Two proposed lower bounds for three attracting masses, 2, 3 and 9

In the 3D continuum (ħ = 1), three particles with masses 2, 3 and 9 have
H = p₁²/4 + p₂²/6 + p₃²/18 − 1/r₁₂ − 3/r₁₃ − 3/r₂₃.
E is the bottom of the spectrum at zero total momentum.
Test these claims.
(a) With reduced masses 1.2, 18/11 and 9/4, no pair can lie below its own ground state, so E ≥ −0.6 − 81/11 − 81/8.
(b) Pair 23 has at least −81/8, and particle 1, with reduced mass 12/7, is bound best when the pair is one point, so E ≥ −81/8 − (12/7)·4²/2.

Final and intermediate bounds are rounded outwards (lower ones down, upper ones up), with their coefficients rounded in the safe direction. Gaps come from the printed bounds.

1. A trial state. Any state's mean energy bounds E from above. Put r₁₂ = x + y, r₁₃ = x + z, r₂₃ = y + z, with volume r₁₂r₁₃r₂₃ dx dy dz. For the weight exp(−αx − βy − γz), let Π = αβγ. In units of 1/Π³, the overlap (the integral of 1) is 2(α + β + γ)(αβ + αγ + βγ) − 4Π, and the integral of 1/r₁₂ is 2α²β² + (α + β + γ)Π. By parts, ψ = e^(−F) has ⟨p²⟩ = ⟨∇²F⟩/2. Take ψ = exp(−r₁₂/2 − 3r₁₃/2 − 2r₂₃).
ψ² has (α, β, γ) = (4, 5, 7), Π = 140 and overlap 2·16·83 − 4·140 = 2096. 1/r₁₂ gives 2·20² + 2240 = 3040, 1/r₁₃ gives 2·28² + 2240 = 3808 and 1/r₂₃ gives 2·35² + 2240 = 4690.
Then p₁² gives (1/2)·3040 + (3/2)·3808 = 7232, p₂² gives (1/2)·3040 + 2·4690 = 10900 and p₃² gives (3/2)·3808 + 2·4690 = 15092. The kinetic energy is (1/4)·7232 + (1/6)·10900 + (1/18)·15092 = 40168/9 and the net attraction is 3040 + 3·3808 + 3·4690 = 28534.
Multiplying the exponents by λ gives ⟨H⟩ ≤ 2.1294λ² − 13.613λ. At λ ≈ 3.196, E ≤ −13.613²/(4·2.1294) ≤ −21.75.

2. A bound that holds. Each of these momenta is conjugate to its pair's separation, and is squared using p₁ + p₂ + p₃ = 0:
k₁₂ = 2p₁/3 − p₂/3, k₁₂² = 2p₁²/3 + p₂²/3 − 2p₃²/9
k₁₃ = 5p₁/6 − p₃/6, k₁₃² = 5p₁²/6 − 5p₂²/36 + p₃²/6
k₂₃ = 5p₂/6 − p₃/6, k₂₃² = −5p₁²/36 + 5p₂²/6 + p₃²/6
The kinetic energy is at least 5k₁₂²/52 + 9k₁₃²/35 + 93k₂₃²/455, term by term:
p₁²: (2/3)(5/52) + (5/6)(9/35) − (5/36)(93/455) = 1/4
p₂²: (1/3)(5/52) − (5/36)(9/35) + (5/6)(93/455) = 1/6
p₃²: −(2/9)(5/52) + (1/6)(9/35) + (1/6)(93/455) = 1/18
As ak² − g/r ≥ −g²/(4a), E ≥ −(1/(5/52) + 9/(9/35) + 9/(93/455))/4 = −6931/310 ≥ −22.36.

3. The claims.
(a) comes to −18.09 (rounded down), and is false: the trial state lies at least 3.66 below it. At zero total momentum the pairs' kinetic energies add up to the total only with the weights (mᵢ + mⱼ)/14, which are 5/14, 11/14 and 6/7.
(b) comes to −23.84 (rounded down), and is sound. In Jacobi coordinates the kinetic energy has no cross term, and at fixed r₂₃ the outer part can be shared as 1 : 3 between two atoms.

Result: −22.36 ≤ E ≤ −21.75. Relative to the trial state's total binding, 21.75, the gaps are 2.8% (shared kinetic energy) and 9.6% (claim (b)).